Four neutrons in the 0i13/2 shell with an attraction in J = 10 pairs alone: bounds on the lowest I = 0 level

Four neutrons occupy one j = 13/2 orbit, a finite basis of 14 states. In MeV,
H = −n₁₀,
where n_J counts the pairs of angular momentum J = 0, 2, …, 12. The lowest level thus has as many J = 10 pairs as its quantum numbers permit. Bound E, the lowest of the two levels with total spin I = 0.

After allowing for any numerical error, bounds are rounded outwards (lower ones down, upper ones up), and the certificate's collected terms down. Gaps and percentages come from the printed numbers.

⟨H⟩ depends only on the mean n_J ≥ 0, so minimizing it under any conditions that every state obeys bounds E from below. There are 4·3/2 = 6 pairs, so E ≥ 6·(−1) = −6. Written as a sum over pairs, I² fixes X = 6 n₂ + 20 n₄ + 42 n₆ + 72 n₈ + 110 n₁₀ + 156 n₁₂ at I(I + 1) + 4·2·j(j + 1) = 390. These sum rules give −3.55, at n₀ = 27/11 and n₁₀ = 39/11.

The square of the rank-k multipole operator (k = 2, …, 13) can't be negative. Recoupled into pairs, it is G_k = 4 + 2 Σ R_k(J) n_J ≥ 0, with R_k(J) = −14{13/2 13/2 J; 13/2 13/2 k} (a 6j symbol). With v particles unpaired (the seniority), the quasi-spin Casimir gives n₀ = (4 − v)(12 − v)/28. The levels divide into 1 with v = 0 and 1 with v = 4, so n₀ ≤ 12/7.

Of these 13 inequalities the minimum violates six. Each step imposes the violated one that raises the bound most. Only the closest runners-up are named, and bounds come from the unrounded minima.
1. G₃ = 4 − (48620 n₀ + 31603 n₂ + 2105 n₄ − 19994 n₆ − 16654 n₈ + 10725 n₁₀ + 17303 n₁₂)/24310 is −2.47 there. Imposing G₃ ≥ 0 gives E ≥ −3.30, at n₂ ≈ 1.905, n₄ ≈ 0.7986 and n₁₀ ≈ 3.296. In its place, G₁₃ (which was −0.91) would give −3.47, G₇ (which was −3.4) would give −3.47 and G₉ (which was −2.3) would give −3.51.
Now all 13 hold. For a certificate, subtract the conditions with rounded multipliers, collect terms, and give all 6 pairs the lowest coefficient:
H ≥ H − 0.1226 G₃ + 0.01063 (X − 390)
≥ −4.637 + 0.245 n₀ + 0.223 n₂ + 0.223 n₄ + 0.345 n₆ + 0.681 n₈ + 0.223 n₁₀ + 1.745 n₁₂
≥ −4.637 + 6·0.223 ≥ −3.30.
Leaving out one group at a time, the linear program falls to −3.51 without the odd-rank G_k, and can spare seniority or the even-rank G_k.

Trial states in this sector bound E from above. The one of seniority 0, with n_J ≈ 1.71, 0.24, 0.43, 0.62, 0.81, 1.00, 1.19, gives E ≤ −0.99. One of greatest G₂, with n_J ≈ 1.15, 0.002, 1.98, 0.79, 0.07, 0.02, 1.99, gives E ≤ −0.01. The best I = 0 vector in 55 determinants (40 ms), with n_J ≈ 0.71, 0.82, 0.55, 0.03, 1.47, 2.43, 0.0001, gives E ≤ −2.42. The best vector's excess of 0.88 MeV over −3.30 comes from the certificate's terms (multiplier times value in the unrounded state), led by 0.458·1.47 for n₈ (77%) and 0.1226·1.44 for G₃ (20%).

For O of the form a†a†a† (T1) or a†a†a (T2), the three-body terms of O†O + OO† ≥ 0 cancel, which leaves 34 matrix conditions on the n_J, of size ≤ 7. Step 1 violates twelve, above all T2 at rank 7/2. That one implies −90 n₀ − 46 n₂ + 58 n₄ + 100 n₆ + 145 n₈ − 17 n₁₀ − 9 n₁₂ ≥ 0, where step 1 has −97, and this cut alone gives −3.17. With all 34, a minimum (uncertified) has n_J ≈ 0.00, 0.88, 1.88, 0.13, 0.00, 3.11, 0.00.
conditions | E ≥ | gap | time
sum rules | −3.55 | 109% | <1 ms
linear program | −3.30 | 85% | 1 ms
+ T1 | −3.30 | 85% | 20 ms
+ T2 | −3.11 | 66% | 50 ms
Gaps to the upper bound are shares of the 1.04 MeV of binding below −1.38, the mean energy of all states. So −3.11 ≤ E ≤ −2.42 MeV, with the lower bound from the T2 row, whose own certificate isn't printed.

Nearby spins have these numbers of levels, two lower bounds and upper bound.
I | levels | linear program | + T1, T2 | E ≤
0 | 2 | −3.30 | −3.11 | −2.42
2 | 4 | −3.37 | −3.19 | −2.32
3 | 1 | −3.43 | −3.25 | −1.02
4 | 5 | −3.51 | −3.33 | −2.78
5 | 3 | −3.62 | −3.43 | −2.10
6 | 5 | −3.75 | −3.55 | −2.77
7 | 3 | −3.90 | −3.68 | −1.93
8 | 6 | −4.07 | −3.83 | −3.12
A further trial vector, of unrestricted spin, puts the ground state at or below −3.34. Run on all 19 possible spins, listed or not, the linear program leaves 2 ≤ I ≤ 18 for it, the least bound among the rest being −3.30 at I = 0. Adding T1 and T2 leaves 5 ≤ I ≤ 16, the least bound among the rest being −3.33 at I = 4.